A parabolic quantum dot with Dresselhaus coupling in a magnetic field

An electron in the continuum plane has H = ½π² + 18r² + (1/3)(σ_xπ_x − σ_yπ_y) − 0.1σ_z, with π = p + 1.75(−y, x) for a field B = 3.5, Pauli matrices σ and ħ = m = e = 1. Enclose E, the lowest level with J = L_z − σ_z/2 = 1/2.

Bounds, including intermediate ones, are rounded outwards (lower ones down, upper ones up). Relative gaps and percentages come from the printed numbers.

The Fock–Darwin frequencies are Ω = √(36 + 3.0625) = 6.25 and Ω ± B/2 = 8 and 4.5. With n₊ and n₋ circular quanta, L_z = n₊ − n₋ and the energy is 6.25 + 8n₊ + 4.5n₋ − 0.1σ_z. The coupling raises n₊ while turning ↓ to ↑, with the squared element (1/3·8)²(n₊ + 1)/6.25 = (256/225)(n₊ + 1), and raises n₋ while turning ↑ to ↓, with 0.36(n₋ + 1). The sector is a chain with energies aᵢ and bonds bᵢ from i to i + 1:
i | n₊, n₋, spin | aᵢ | bᵢ²
0 | 0, 0, ↓ | 6.35 | 256/225
1 | 1, 0, ↑ | 14.15 | 0.36
2 | 1, 1, ↓ | 18.85 | 512/225
3 | 2, 1, ↑ | 26.65 | 0.72
4 | 2, 2, ↓ | 31.35 | 256/75
5 | 3, 2, ↑ | 39.15 | 1.08

Read as a gauge field, the coupling costs 1/9, and the diamagnetic inequality gives H ≥ 6 − 1/9 − 0.1 = 521/90. Completing a square on each mode instead leaves 6.25 + 0.1 − 32/225 for ↓ and 6.25 − 0.1 − 0.08 for ↑, so H ≥ 6.07.

Cutting the chain gives upper bounds. For lower bounds, Cauchy–Schwarz trades each bond b of the tail for shifts −w and −b²/w of its two sites. If the tail then stays above ε, there are at most as many levels below ε as negative pivots dᵢ = aᵢ − ε − bᵢ²/dᵢ₊₁.

Keep 3 sites, with w alternating between 0.12 and 0.029 from b₂ on. Site 3 becomes 26.65 − 0.029 − (512/225)/0.12 ≥ 7.6580370, and site 4 becomes 31.35 − 0.12 − 0.72/0.029 ≥ 6.4024137. Every two sites these rise by 3.0 and 0.086. At ε = 6.2062505:
  d₂ = 12.6437495 − 0.12 ≈ 12.52375
  d₁ = 7.9437495 − 0.36/12.52375 ≈ 7.9150041
  d₀ = 0.1437495 − (256/225)/7.9150041 ≈ 0.000000013
With no negative pivots, E ≥ 6.2062505. The plain cut at ε = 6.2062554 has
  d₂ = 12.6437446
  d₁ = 7.9437446 − 0.36/12.643745 ≈ 7.91527202
  d₀ = 0.1437446 − (256/225)/7.91527202 ≈ −0.000000021
With one negative pivot, E ≤ 6.2062554.

Keep 4 sites, with w alternating between 0.029 and 0.11 from b₃ on. Site 4 becomes 31.35 − 0.11 − 0.72/0.029 ≥ 6.4124137931, and site 5 becomes 39.15 − 0.029 − (256/75)/0.11 ≥ 8.0906969696. Every two sites these rise by 0.086 and 2.2. At ε = 6.2062508623:
  d₃ = 20.4437491377 − 0.029 ≈ 20.41474914
  d₂ = 12.6437491377 − (512/225)/20.41474914 ≈ 12.532282887
  d₁ = 7.9437491377 − 0.36/12.532282887 ≈ 7.91502332587
  d₀ = 0.1437491377 − (256/225)/7.91502332587 ≈ 0.000000000024
With no negative pivots, E ≥ 6.2062508623. The plain cut at ε = 6.2062508688 has
  d₃ = 20.4437491312
  d₂ = 12.6437491312 − (512/225)/20.4437491 ≈ 12.532440998
  d₁ = 7.9437491312 − 0.36/12.532440998 ≈ 7.91502368178
  d₀ = 0.1437491312 − (256/225)/7.91502368178 ≈ −0.000000000012
With one negative pivot, E ≤ 6.2062508688.

In exact arithmetic, with gaps relative to the oscillator energy 6.25:
sites | first w | lower | upper | relative gap | seconds
1 | 0.15 | 6.19 | 6.36 | 0.027 | 0.03
2 | 0.029 | 6.20624 | 6.20677 | 8.5e-5 | 0.04
3 | 0.12 | 6.2062505 | 6.2062554 | 7.8e-7 | 0.04
4 | 0.029 | 6.2062508623 | 6.2062508688 | 1.0e-9 | 0.04

The eigenstate's weights on sites 0 to 3 are about 0.9821, 0.0178, 4.1e-5 and 2.2e-7 (uncertified). They give ⟨σ_z⟩ ≈ −0.964. Second-order perturbation theory from site 0 gives 6.35 − (256/225)/7.8 ≈ 6.20413, which is below the best lower bound by 0.034% of 6.25.

The lowest level at six values of J:
J | without the coupling | lower | upper
3/2 | 14.35 | 14.06746 | 14.06747
1/2 | 6.35 | 6.20625 | 6.20626
−1/2 | 6.15 | 6.07317 | 6.07318
−3/2 | 10.65 | 10.49876 | 10.49877
−5/2 | 15.15 | 14.92655 | 14.92656
−7/2 | 19.65 | 19.35636 | 19.35637
Of these, J = −1/2 is the lowest. Any other J has n₊ ≥ 2 or n₋ ≥ 4, so its quanta carry at least 16. Completing squares with a share 0.1 of that energy absorbs the coupling, and leaves at least 6.25 + 0.9·16 + min(0.1 − (32/225)/0.1, −0.1 − 0.08/0.1) ≥ 19.327, so J = −1/2 is the ground state.